Choosing N-representability conditions beyond P, Q and G: 6 electrons in 5 orbitals of dimethylamine with its N–H7 bond stretched to 2.60 Å

Dimethylamine (C₂H₇N, SMILES CNC, with its heavy atoms numbered from the left), with its N–H7 bond stretched from 1.02 to 2.60 Å. Bond lengths in Å: N–C3 1.45. We keep 6 electrons in 5 localized RHF/cc-pVDZ orbitals, and freeze the other 20. Filled in the mean field: 1 = σ(N–C3), 2 = sp(N), 3 = σ(N–H7). Empty: 4 = σ*(N–H7), 5 = σ*(N–C3).

H = Σ h_pq E_pq + ½ Σ (pq|rs)(E_pq E_rs − δ_qr E_ps), where E_pq = a_p†a_q + b_p†b_q, and a and b annihilate up and down electrons. Our bounds are for this finite model, defined by these rounded integrals, with h_pq = h_qp, (pq|rs) = (qp|rs) = (rs|pq) and all others zero. Repulsion integrals under 8 were replaced by their mean field. All energies are in millihartree.
h11 = −3272, h22 = −3061, h33 = −1952, h44 = −2337, h55 = −2135, h12 = −218, h13 = −4, h14 = −16, h15 = −429, h23 = −44, h24 = −33, h25 = −52, h34 = −634, h35 = −27, h45 = −14
(11|11) = 772, (11|22) = 518, (11|33) = 313, (11|44) = 441, (11|55) = 673, (22|22) = 780, (22|33) = 345, (22|44) = 493, (22|55) = 492, (33|33) = 387, (33|44) = 398, (33|55) = 291, (44|44) = 488, (44|55) = 410, (55|55) = 653
(12|12) = 29, (13|13) = 16, (14|14) = 27, (15|15) = 167, (23|23) = 26, (24|24) = 53, (25|25) = 32, (34|34) = 177, (35|35) = 8, (45|45) = 21
(11|12) = 19, (11|13) = −9, (11|15) = 65, (11|25) = 41, (11|34) = 170, (11|35) = 14, (22|12) = 30, (22|15) = 143, (22|25) = −12, (22|34) = 190, (22|45) = −14, (33|12) = 8, (33|13) = 9, (33|14) = 8, (33|15) = 54, (33|23) = 12, (33|24) = 16, (33|34) = −28, (44|12) = 16, (44|15) = 106, (44|24) = 12, (44|34) = 72, (55|12) = 11, (55|13) = −9, (55|15) = 20, (55|25) = 33, (55|34) = 152, (55|35) = 13, (55|45) = −8
(12|15) = 17, (12|25) = 22, (12|34) = 9, (13|14) = 20, (13|23) = 10, (13|24) = 15, (13|35) = 8, (13|45) = 16, (14|23) = 14, (14|24) = 20, (14|35) = 13, (14|45) = 22, (15|25) = −9, (15|34) = 60, (23|24) = 36, (23|45) = 10, (24|45) = 14, (35|45) = 11

How cheaply can we bound the energy E of the lowest singlet to within 0.3? The variational 2-RDM (two-electron reduced density matrix) lower bound, or bootstrap, is a semidefinite program. Its unknowns are the one- and two-body moments (expectation values), and it minimizes ⟨H⟩ under conditions that the true state meets. The moments that it finds, the minimizer, need not be those of any state. They can be taken real, and averaged over spin rotations. We start with the sum rules ⟨N⟩ = 6, ⟨E_pq N⟩ = 6⟨E_pq⟩ and ⟨S²⟩ = 0, and with ⟨O†O⟩ ≥ 0 for every O that removes two electrons (the P condition), adds two (Q) or moves one (G). At each step we try further conditions, going on to larger ones, up to a limit, if none gains much. We shortlist them by their results, and from that list keep the cheapest that meets the target, or else the cheapest that gains at least two thirds as much as the best.

For orbital 1, say, α1 = a1†a1, β1 = b1†b1, α1′ = 1 − α1, n1 = E11, m1 = 2 − n1, S1 is its spin, and d1 projects on double occupation. A configuration lists the number of electrons in each orbital. The upper bound comes from a trial state, here the lowest singlet eigenvector, at −10173.731. Its main configurations, with their weights rounded down, are 22200 79.0%, 22020 16.7%, 22110 1.9%, 21120 0.59%, 02202 0.57%, 12111 0.33%. Numbers are computed in floating point unless they are called proved. Proved bounds are rounded outwards. Unproved energies and gains can be off by 1 in their last digit, as we round them so that they add up. Working uses the printed numbers, an expectation value given without working uses the unrounded moments, and a 0 may be a small number rounded.

Step 1. P, Q and G give −10176.846, which leaves a gap of 3.115. We show a few of the moments, rounded, in units of 10⁻⁴. We mostly pick ones that differ a lot from the trial state's, or that a test below depends on.
moment | meaning | trial state | minimizer
d5 | σ*(N–C3) doubly occupied | 81 | 103
m1m3 | holes in σ(N–C3) times holes in σ(N–H7) | 114 | 175
m1n4 | holes in σ(N–C3) times electrons in σ*(N–H7) | 121 | 196
n4n5 | electrons in σ*(N–H7) times electrons in σ*(N–C3) | 128 | 216
E51² | a pair from σ(N–C3) to σ*(N–C3) | −1697 | −1827
E31E54 | electrons from σ(N–C3) to σ(N–H7) and from σ*(N–H7) to σ*(N–C3) | −512 | −680
E41E53 | electrons from σ(N–C3) to σ*(N–H7) and from σ(N–H7) to σ*(N–C3) | −323 | −486
Against the trial state, the minimizer changes the terms of H that move no electrons by +2.55. Among the others, it saves most on moving a pair from σ(N–C3) to σ*(N–C3) (−2.18), then two electrons from σ(N–C3) and σ(N–H7) to σ*(N–H7) and σ*(N–C3) (−1.86), then an electron from σ(N–C3) to σ*(N–C3) (−0.83).

To find the numbered tests, we scan thousands of simple inequalities at the minimizer, and pick a few that it breaks, favouring short ones with a large estimated gain. For contrast, we sometimes add one that it meets.

Erdahl's T2 condition is ⟨O†O + OO†⟩ ≥ 0 for any sum O of products of a creator followed by two annihilators. The three-body terms cancel.
(1) This tests the amplitude for moving two electrons from σ(N–C3) and σ*(N–H7) to σ(N–H7) and σ*(N–C3) with the T2 operators u = b5†a1a5, v = b4†a3a5 and w = b5†a1a4, writing (u,v) for ⟨u†v + vu†⟩.
(u,u) = ⟨α1α5β5′ + α1′α5′β5⟩ = ⟨α5 − α1′α5 + α1′β5 − α5β5⟩ = 123 − 111 + 96 − 103 = 5
(v,v) = ⟨α3β4′α5 + α3′β4α5′⟩ = ⟨α5 + α3′β4 − α3′α5 − β4α5⟩ = 123 + 1733 − 46 − 59 = 1751
(w,w) = ⟨α1α4β5′ + α1′α4′β5⟩ = ⟨α4 − α1′α4 + α1′β5 − α4β5⟩ = 1893 − 47 + 96 − 59 = 1883
(u,v) = ⟨−a3†b5†b4a1⟩ = 158
(u,w) = ⟨a5†a4 − a5†a4α1′ − a5†a4β5⟩ = 94 − 6 − 0 = 88
(v,w) = 0
For O = 20u − 2v − w, (O,O) = 400(5) + 4(1751) + 1883 − 80(158) − 40(88) + 4(0) = −5273, which is impossible. The trial state gives 2856. Mixing in 5273/8129 ≈ 65% of the trial state would repair it, so alone it can close at most that much of the gap.

T1 is like T2, but for products of three annihilators. T2′ extends T2 by letting each of its two squares add its own single annihilators, on any of the same orbitals, to O. Braces limit O to some orbitals. Three sets in braces give the orbitals for each of O's three factors. We can ask that a few orbitals have a positive reduced density matrix, with only the electron numbers and spins that the other orbitals can complete. Its higher moments are new unknowns, shared with any other condition on those orbitals.
A condition's cost is its number of Lagrange multipliers: one for an equation or inequality, and r(r + 1)/2 for each spin block with r rows, which makes 1000 for P, Q and G. Its least eigenvalue is that of its matrix at the current minimizer, in the moments' units, with a row for each distinct product of operators. Its gain is the rise in the bound when we add it and solve again. A density matrix has a row for each allowed state. Higher moments are chosen to make the least eigenvalue as large as possible, even where kept conditions share them.
To search for good orbitals for a type of condition, we estimate the gains of many choices, solve with up to three of the most promising, and list the best. Other candidates may just take the orbitals of a numbered test. In all we solve with 13 conditions, and list 6.
condition | cost | least eigenvalue | gain
(1) alone | 1 | – | 0.273
T1 on {1,2,5} | 37 | −7.9 | 0.188
T1 on {1}{1,5}{3,4,5} | 39 | −16 | 0.278
T2′ on {1,2} | 81 | 9.9 | 0.000
density matrix of {1,4,5} | 91 | −2.3 | 0.825
(1) for every choice of orbitals | 120 | – | 0.303
We keep the density matrix of {1,4,5}, and the gap falls to 2.290.

Step 2. The unit is now 10⁻⁵.
moment | meaning | trial state | minimizer
m2 | holes in sp(N) | 1111 | 1536
m1n5 | holes in σ(N–C3) times electrons in σ*(N–C3) | 3482 | 3968
n4n5 | electrons in σ*(N–H7) times electrons in σ*(N–C3) | 1283 | 2060
S2·S4 | spin correlation of sp(N) and σ*(N–H7) | −65 | −194
E51E43 | electrons from σ(N–C3) to σ*(N–C3) and from σ(N–H7) to σ*(N–H7) | −6671 | −7992

(2) This tests the amplitude for moving an electron from σ(N–H7) to σ*(N–H7) with the T2 operators u = b4†a1a5, v = b3†a1a5 and w = b4†a2a5.
(u,u) = ⟨α1β4′α5 + α1′β4α5′⟩ = ⟨α5 + α1′β4 − α1′α5 − β4α5⟩ = 1216 + 454 − 1063 − 582 = 25
(v,v) = ⟨α1β3′α5 + α1′β3α5′⟩ = ⟨α1′ − α1′β3′ − α1′α5 + β3′α5⟩ = 1132 − 451 − 1063 + 439 = 57
(w,w) = ⟨α2β4′α5 + α2′β4α5′⟩ = ⟨α5 + α2′β4 − α2′α5 − β4α5⟩ = 1216 + 597 − 182 − 582 = 1049
(u,v) = ⟨b4†b3α1′ − b4†b3α5⟩ = 121 − 79 = 42
(u,w) = ⟨−a2†a1β4 + a2†a1α5⟩ = −76 + 209 = 133
(v,w) = ⟨−a1†b4†b3a2⟩ = −79
For O = 6u − 4v − w, (O,O) = 36(25) + 16(57) + 1049 − 48(42) − 12(133) + 8(−79) = −1383, which is impossible. The trial state gives 2163. So alone it can close at most 1383/3546 ≈ 39% of the gap.

(3) X = α4 + β4 − α2′ − α3′ takes integer values, so X(X − 1) ≥ 0.
⟨½X(X − 1)⟩ = ⟨α2′ + α3′ + α2′α3′ − α2′α4 − α2′β4 − α3′α4 − α3′β4 + α4β4⟩ = 768 + 18260 + 46 − 726 − 597 − 18195 − 17305 + 17774 = 25, so it holds. The trial state gives 71.

A triangle inequality says that the probabilities of an occupation pattern on three spin orbitals and of its opposite have a nonnegative sum.
We solve with 16 conditions, and list 9.
condition | cost | least eigenvalue | gain
(2) alone | 1 | – | 0.047
(2) with any coefficients | 6 | −26 | 0.049
density matrix of {1,2} | 15 | 4.7 | 0.000
T1 on {1,2,5} | 37 | −48 | 0.171
T2′ on {1,2} | 81 | 115 | 0.000
density matrix of {2,3,4} | 91 | −3.7 | 0.022
(1) for every choice of orbitals | 120 | – | 0.052
T1 on {1,4}{1,5}{3,4,5} | 130 | −216 | 0.421
all triangle inequalities | 240 | 25 | 0.000
We keep T1 on {1,4}{1,5}{3,4,5}, and the gap falls to 1.869.

Step 3. The unit is now 10⁻⁴.
moment | meaning | trial state | minimizer
m2 | holes in sp(N) | 111 | 155
m2n4 | holes in sp(N) times electrons in σ*(N–H7) | 194 | 262
m2n5 | holes in sp(N) times electrons in σ*(N–C3) | 26 | 76
E52² | a pair from sp(N) to σ*(N–C3) | −369 | −611
E51E43 | electrons from σ(N–C3) to σ*(N–C3) and from σ(N–H7) to σ*(N–H7) | −667 | −813

We solve with 12 conditions, and list 5.
condition | cost | least eigenvalue | gain
T1 on {1,2,5} | 37 | −4.6 | 0.165
T1 on {5}{1,2}{1,2,4} | 42 | −3.8 | 0.063
T2′ on {1,2} | 81 | 11 | 0.000
density matrix of {1,2,5} | 91 | −1.2 | 0.460
T2′ on {1,5}†{3,4}{3,4} | 139 | −7.4 | 0.017
We keep the density matrix of {1,2,5}, and the gap falls to 1.409.

Step 4.
moment | meaning | trial state | minimizer
d5 | σ*(N–C3) doubly occupied | 81 | 88
m2n5 | holes in sp(N) times electrons in σ*(N–C3) | 26 | 70
n4n5 | electrons in σ*(N–H7) times electrons in σ*(N–C3) | 128 | 178
E52n4 | an electron from sp(N) to σ*(N–C3), times electrons in σ*(N–H7) | 122 | 344
E51E43 | electrons from σ(N–C3) to σ*(N–C3) and from σ(N–H7) to σ*(N–H7) | −667 | −796
Against the trial state, the minimizer changes the terms of H that move no electrons by +1.62. Among the others, it saves most on moving two electrons from σ(N–C3) and σ(N–H7) to σ*(N–H7) and σ*(N–C3) (−1.40), then an electron from σ(N–C3) to σ*(N–C3) (−0.64), then a pair from σ(N–C3) to σ*(N–C3) (−0.57).

(4) This tests the amplitude for moving an electron from sp(N) to σ*(N–C3) with the T2 operators u = b5†a4a5, v = b1†a1a4, w = b5†a1a4 and x = b5†a2a4.
(u,u) = ⟨α4α5β5′ + α4′α5′β5⟩ = ⟨β5 + α4α5 − α4β5 − α5β5⟩ = 13
(v,v) = ⟨α1β1′α4 + α1′β1α4′⟩ = ⟨α1′ − α1′β1′ − α1′α4 + β1′α4⟩ = 34
(w,w) = ⟨α1α4β5′ + α1′α4′β5⟩ = ⟨α4 − α1′α4 + α1′β5 − α4β5⟩ = 1889
(x,x) = ⟨α2α4β5′ + α2′α4′β5⟩ = ⟨α4 − α2′α4 + α2′β5 − α4β5⟩ = 1796
(u,v) = ⟨a1†b5†b1a5⟩ = 17
(u,w) = ⟨−a5†a1α4 + a5†a1β5⟩ = 129
(u,x) = ⟨−a5†a2α4 + a5†a2β5⟩ = −92
(v,w) = ⟨b5†b1α1′ − b5†b1α4⟩ = 152
(v,x) = ⟨−a1†b5†b1a2⟩ = −4
(w,x) = ⟨a2†a1α4 − a2†a1β5⟩ = −3
For O = 20u − 6v − w + x, (O,O) = 400(13) + 36(34) + 1889 + 1796 − 240(17) − 40(129) + 40(−92) + 12(152) − 12(−4) − 2(−3) = −933, which is impossible. The trial state gives 1789.

We solve with 26 conditions, and list 12. From a long list like this one we also drop some at random, but never the best of all.
condition | cost | least eigenvalue | gain
T1 on {1,2,5} | 37 | 0.65 | 0.000
T1 on {3,4,5} | 37 | −5.5 | 0.016
T1 on {3}{3,4}{1,4,5} | 39 | −6.5 | 0.028
T2′ on {1,2} | 81 | 9.8 | 0.000
density matrix of {3,4,5} | 91 | −1.3 | 0.195
(4) for every choice of orbitals | 120 | – | 0.029
T2′ on {1,3,4}†{3}{3,4} | 126 | −1.1 | 0.001
T1 on {2,3,4,5} | 220 | −9.4 | 0.078
density matrices of {1,3,4}, {2,4,5} and {3,4,5} | 273 | −1.3 | 0.280
T2 on {1,4,5}†{3,4}{3,4,5} | 345 | −11 | 0.077
T2 on {1,4,5}†{3,4}{1,3,4,5} | 786 | −18 | 0.364
all of T1 | 875 | −17 | 0.621
The last addition has cut the gain of T1 on {1,2,5} from 0.165 to 0.000. We keep all of T1, and the gap falls to 0.788.

Step 5.
moment | meaning | trial state | minimizer
m2 | holes in sp(N) | 111 | 128
m1m2 | holes in σ(N–C3) times holes in sp(N) | 6 | 26
m2n5 | holes in sp(N) times electrons in σ*(N–C3) | 26 | 53
S3·S4 | spin correlation of σ(N–H7) and σ*(N–H7) | −157 | −147
E51E43 | electrons from σ(N–C3) to σ*(N–C3) and from σ(N–H7) to σ*(N–H7) | −667 | −698

We solve with 7 conditions, and list 4.
condition | cost | least eigenvalue | gain
T2′ on {2,3,4}†{4}{2,5} | 231 | −0.27 | 0.001
all triangle inequalities | 240 | 3.3 | 0.000
density matrix of {1,3,4,5} | 475 | −1.0 | 0.540
T2′ on {3,4,5} | 606 | −2.2 | 0.022
We keep the density matrix of {1,3,4,5}, and the gap falls to 0.248.

These five additions cost 1662, and meet the target. Leaving out each addition in turn would lose 0.000, 0.000, 0.095, 0.060 and 0.540. So T1 on {1,4}{1,5}{3,4,5}, the costliest that the target can spare, could now be dropped, which would save 130 and leave a gap of 0.248. For comparison, P, Q and G would leave 0.943 with all of T1 at a cost of 875, or 0.026 with all of T2′ at a cost of 10455.

For the conditions that we kept, the Lagrange multipliers write H as a constant plus terms with nonnegative expectation values (a sum-of-squares certificate, too long to print). Rounding them and the trial state, checking in exact arithmetic and rounding the result outwards proves −10173.979 ≤ E ≤ −10173.730.
Evaluating the certificate in the trial state shows where the remaining gap is, rounded so as to add up: 0.039 in Q, 0.094 in G, 0.001 in the density matrix of {1,4,5}, 0.031 in the density matrix of {1,2,5}, 0.066 in all of T1 and 0.017 in the density matrix of {1,3,4,5}. The other conditions have under 0.001 each.